The anatomy of a DQG certificate for triplet VH at 2.9 Å, (6e, 7o)

The bond is stretched from 1.68 to 2.9 Å. H is the Coulomb Hamiltonian of 6 electrons in the 7 natural orbitals of a ³B₁ CASSCF/cc-pVDZ solution, with 9 inner orbitals (5 a₁, 2 b₁, 2 b₂) kept full. This finite model is defined by its integrals in double precision, and its lower bounds say nothing about the continuum.

Orbitals (C2v labels; main atomic weights; outer means beyond the valence shells):
1 (a₁): σ; V 4s 79%, H 1s 20%
2 (a₁): σ; V 3d 52%, H 1s 35%
3 (b₂): V 3dπ
4 (a₂): V 3dδ
5 (a₁): σ*; V 3d 47%, H 1s 41%
6 (a₁): outer V pσ
7 (b₁): outer V pπ

The determinant Φ with occupations |2211000⟩ and unpaired spins up lies at −943.1929 hartree. E is H's lowest triplet eigenvalue, in millihartree (mEh) from there, and −E will be called the correlation energy. Which spin and symmetry blocks of the D, Q and G conditions carry the lower bound, and which squares hold its slack?

Energy bounds are rounded outwards (lower ones down, upper ones up). The gaps and percentages that follow come from the printed numbers, except the channels' shares in Φ and Ψ, which are rounded to add up to 100%.

⟨H⟩ is linear in the one- and two-electron density matrices (the moments), so its minimum under conditions that every state obeys is a lower bound, here certified in interval arithmetic. The minimizing moments are called the optimum. With annihilators a, occupations n = a†a and their total N, ⟨B†B⟩ ≥ 0 for any linear combination B of monomials aa (D), a†a† (Q) or a†a (G). For aaa (T1) or a†aa (T2), the three-electron terms cancel in ⟨B†B + BB†⟩ ≥ 0. T2′ is ⟨B†B + CC†⟩ ≥ 0, where C is of type a†aa and B adds single annihilators to it. The moments are averaged over the triplet (Φ's and Ψ's below, too), and obey the sum rules ⟨S²⟩ = 2 and ⟨X(N − 6)⟩ = 0 for X = 1 or a†a. So the 6 electrons form 5 singlet and 10 triplet pairs, and the 8 holes 9 and 19. The singlet operators are P(p,q) = (a_p↑a_q↓ + a_q↑a_p↓)/√2, P(p,p) = a_p↑a_p↓ and C(p,q) = (a†_p↑a_q↑ + a†_p↓a_q↓)/√2, and the triplets are represented by R(p,q) = a_p↑a_q↑ and M(p,q) = a†_p↑a_q↓. Each condition thus splits into a singlet and a triplet channel, which are matrices with a row for each operator.

Full CI (149 ³B₁ functions) gives a state Ψ with the leading weights |2211000⟩ 0.361, |2111100⟩ 0.287, |2011200⟩ 0.248, |1111110⟩ 0.046, |0211002⟩ 0.0071, |0211020⟩ 0.0065 and occupations 1.862, 1.115, 1.000, 1.000, 0.876, 0.092, 0.055. With such a weight, Φ may lie well above the Hartree–Fock determinant, which would make relative gaps look smaller. Ψ proves E ≤ −215.530 and is numerically exact, so a lower bound's gap to that is its own slack. DQG gives E ≥ −226.30 in 0.05 s, a gap of 10.77 mEh, or 5.0% of the correlation energy.

The multipliers found write H − L = Σ w B†B, with L the bound and w ≥ 0 in mEh, up to the sum rules and the spin average. So in Φ the squares add up to −L = 226.3 mEh. These are the largest, with the leading terms of each normalized B (all such details are uncertified).
block | terms of B that annihilate Φ | its other terms | w | ⟨B†B⟩ in Φ | product
G singlet A₁ | 0.47 C(2,5) − 0.33 C(6,6) − 0.23 C(7,7) + … | 0.40 C(4,4) + 0.39 C(5,2) + 0.37 C(3,3) − 0.32 C(1,1) − 0.06 C(2,2) + … | 650 | 0.15 | 97.5
Q singlet A₁ | 0.51 P†(2,5) − 0.44 P†(1,2) + 0.42 P†(1,5) + … | −0.36 P†(5,5) + 0.14 P†(5,6) + … | 257 | 0.15 | 38.6
D singlet A₁ | 0.91 P(7,7) − 0.23 P(1,6) + … | 0.19 P(1,1) − 0.17 P(1,2) + 0.03 P(2,2) | 233 | 0.065 | 15.1
D singlet A₁ | 0.61 P(1,6) + 0.42 P(2,6) − 0.35 P(2,5) + … | 0.24 P(2,2) + 0.05 P(1,2) + 0.05 P(1,1) | 209 | 0.061 | 12.7
That is 72% of the sum.

In Ψ they add up to the gap, and the bound would be exact if every B annihilated Ψ. These are the largest there.
block | terms of B that annihilate Φ | its other terms | w | ⟨B†B⟩ in Ψ | product
G triplet A₁ | 0.71 M(1,6) − 0.45 M(6,6) + 0.38 M(7,7) + … | −0.11 M(6,1) + 0.07 M(5,2) − 0.05 M(5,1) − 0.03 M(4,4) − 0.03 M(3,3) + … | 215 | 0.0096 | 2.06
G triplet A₁ | 0.55 M(1,6) − 0.41 M(1,5) + 0.37 M(6,6) + … | 0.12 M(4,4) + 0.11 M(3,3) − 0.08 M(6,1) + 0.05 M(5,2) − 0.04 M(6,2) + … | 64.4 | 0.027 | 1.74
G triplet A₁ | 0.89 M(7,7) − 0.20 M(5,6) − 0.20 M(1,5) + … | 0.06 M(3,3) + 0.04 M(5,1) + 0.03 M(4,4) + 0.03 M(6,1) − 0.02 M(6,2) + … | 140 | 0.0053 | 0.742
G singlet A₁ | 0.47 C(2,5) − 0.33 C(6,6) − 0.23 C(7,7) + … | 0.40 C(4,4) + 0.39 C(5,2) + 0.37 C(3,3) − 0.32 C(1,1) − 0.06 C(2,2) + … | 650 | 0.0011 | 0.715
That is 49% of the sum.

Each channel's share of those two sums, over all its squares before rounding, and the bound without it:
channel | rows | in Φ | in Ψ | E ≥ without it | factor on the gap
D singlet | 28 | 21% | 13% | −238.0 | ×2.09
D triplet | 21 | < 1% | 5% | −226.76 | ×1.04
Q singlet | 28 | 19% | 8% | −231.22 | ×1.46
Q triplet | 21 | < 1% | < 1% | −226.30 | ×1.00
G singlet | 49 | 57% | 28% | −1025 | ×75.2
G triplet | 49 | 3% | 46% | −235.00 | ×1.81

Without the G singlet, the optimum violates G, for example on orbitals 1, 2 [σ], 3 [V 3dπ] and 5 [σ*]. Take B₁ = n₃↑, B₂ = n₁↑ and B₃ = a†₂↓a₅↓.
rounded mean of | Ψ | optimum
B₁†B₁ = n₃↑ | 0.500 | 0.500
B₂†B₂ = n₁↑ | 0.931 | 0.499
B₃†B₃ = (1−n₂↓)n₅↓ = n₅↓ − n₂↓n₅↓ | 0.322 | 0.224
B₁†B₂ = n₁↑n₃↑ | 0.460 | 0.591
B₁†B₃ = n₃↑a†₂↓a₅↓ | −0.104 | −0.248
B₂†B₃ = n₁↑a†₂↓a₅↓ | −0.002 | 0.244
For B = B₁ − B₂ + B₃, the last column gives ⟨B†B⟩ = 0.500 + 0.499 + 0.224 − 2×0.591 − 2×0.248 − 2×0.244 = −0.943, against 0.629 in Ψ.

Without the D singlet, the optimum violates D, for example on orbitals 4 [V 3dδ] and 7 [outer V pπ]. Take B₁ = a₇↓a₇↑ and B₂ = a₄↓a₄↑.
rounded mean of | Ψ | optimum
B₁†B₁ = n₇↑n₇↓ | 0.028 | 0.002
B₂†B₂ = n₄↑n₄↓ | 0.000 | −0.002
B₁†B₂ = a†₇↑a†₇↓a₄↓a₄↑ | 0.000 | −0.060
The last column's −0.002 for B₂ is already impossible, and the cross term makes it worse. For B = B₁ + B₂, ⟨B†B⟩ = 0.002 − 0.002 − 2×0.060 = −0.120, against 0.028 in Ψ.

Without the G triplet, the optimum violates G, for example on orbital 1 [σ]. For B = a†₁↑a₁↓, B†B = (1−n₁↑)n₁↓ = n₁↓ − n₁↑n₁↓ has the mean 0.033 in Ψ, but −0.017 in that optimum.

Without the Q singlet, the optimum violates Q, for example on orbitals 1, 2 [σ] and 5 [σ*]. Take B₁ = a†₅↑a†₅↓, B₂ = a†₂↑a†₂↓ and B₃ = a†₁↑a†₁↓.
rounded mean of | Ψ | optimum
B₁†B₁ = (1−n₅↑)(1−n₅↓) = 1 − n₅↑ − n₅↓ + n₅↑n₅↓ | 0.388 | 0.365
B₂†B₂ = (1−n₂↑)(1−n₂↓) = 1 − n₂↑ − n₂↓ + n₂↑n₂↓ | 0.267 | 0.295
B₃†B₃ = (1−n₁↑)(1−n₁↓) = 1 − n₁↑ − n₁↓ + n₁↑n₁↓ | 0.036 | 0.063
B₁†B₂ = a₅↓a₅↑a†₂↑a†₂↓ = a†₂↑a†₂↓a₅↓a₅↑ | −0.317 | −0.313
B₁†B₃ = a₅↓a₅↑a†₁↑a†₁↓ = a†₁↑a†₁↓a₅↓a₅↑ | −0.009 | −0.067
B₂†B₃ = a₂↓a₂↑a†₁↑a†₁↓ = a†₁↑a†₁↓a₂↓a₂↑ | 0.008 | −0.054
For B = B₁ + B₂ + B₃, the last column gives ⟨B†B⟩ = 0.365 + 0.295 + 0.063 − 2×0.313 − 2×0.067 − 2×0.054 = −0.145, against 0.055 in Ψ.

Without the D triplet, the optimum violates D, for example on orbitals 3 [V 3dπ], 4 [V 3dδ], 5 [σ*], 6 [outer V pσ] and 7 [outer V pπ]. Take B₁ = a₄↑a₃↑, B₂ = a₇↑a₅↑ and B₃ = a₇↑a₆↑.
rounded mean of | Ψ | optimum
B₁†B₁ = n₃↑n₄↑ | 0.333 | 0.331
B₂†B₂ = n₅↑n₇↑ | 0.010 | 0.025
B₃†B₃ = n₆↑n₇↑ | 0.000 | 0.010
B₁†B₂ = a†₃↑a†₄↑a₇↑a₅↑ | 0.000 | −0.023
B₁†B₃ = a†₃↑a†₄↑a₇↑a₆↑ | −0.001 | −0.058
B₂†B₃ = n₇↑a†₅↑a₆↑ | −0.001 | −0.011
For B = B₁ + 2B₂ + 4B₃, the last column gives ⟨B†B⟩ = 0.331 + 4×0.025 + 16×0.010 − 4×0.023 − 8×0.058 − 16×0.011 = −0.141, against 0.349 in Ψ.

Dropping a single symmetry block of G gives these lower bounds, and factors on the gap.
symmetry | rows | singlet | triplet
A₁ | 19 | −1022 (×74.9) | −234.73 (×1.78)
A₂ | 10 | −226.54 (×1.02) | −226.30 (×1.00)
B₁ | 10 | −227.99 (×1.16) | −226.44 (×1.01)
B₂ | 10 | −227.27 (×1.09) | −226.30 (×1.00)

Adding three-index channels to DQG, one at a time:
added | rows | E ≥ | gap closed | seconds
T1 doublet | 112 | −221.99 | 40% | 0.09
T1 quartet | 35 | −225.94 | 3.3% | 0.06
T2′ doublet | 350 | −215.934 | 96% | 0.4
T2′ quartet | 147 | −220.54 | 53% | 0.1
all four | 644 | −215.845 | 97% | 0.5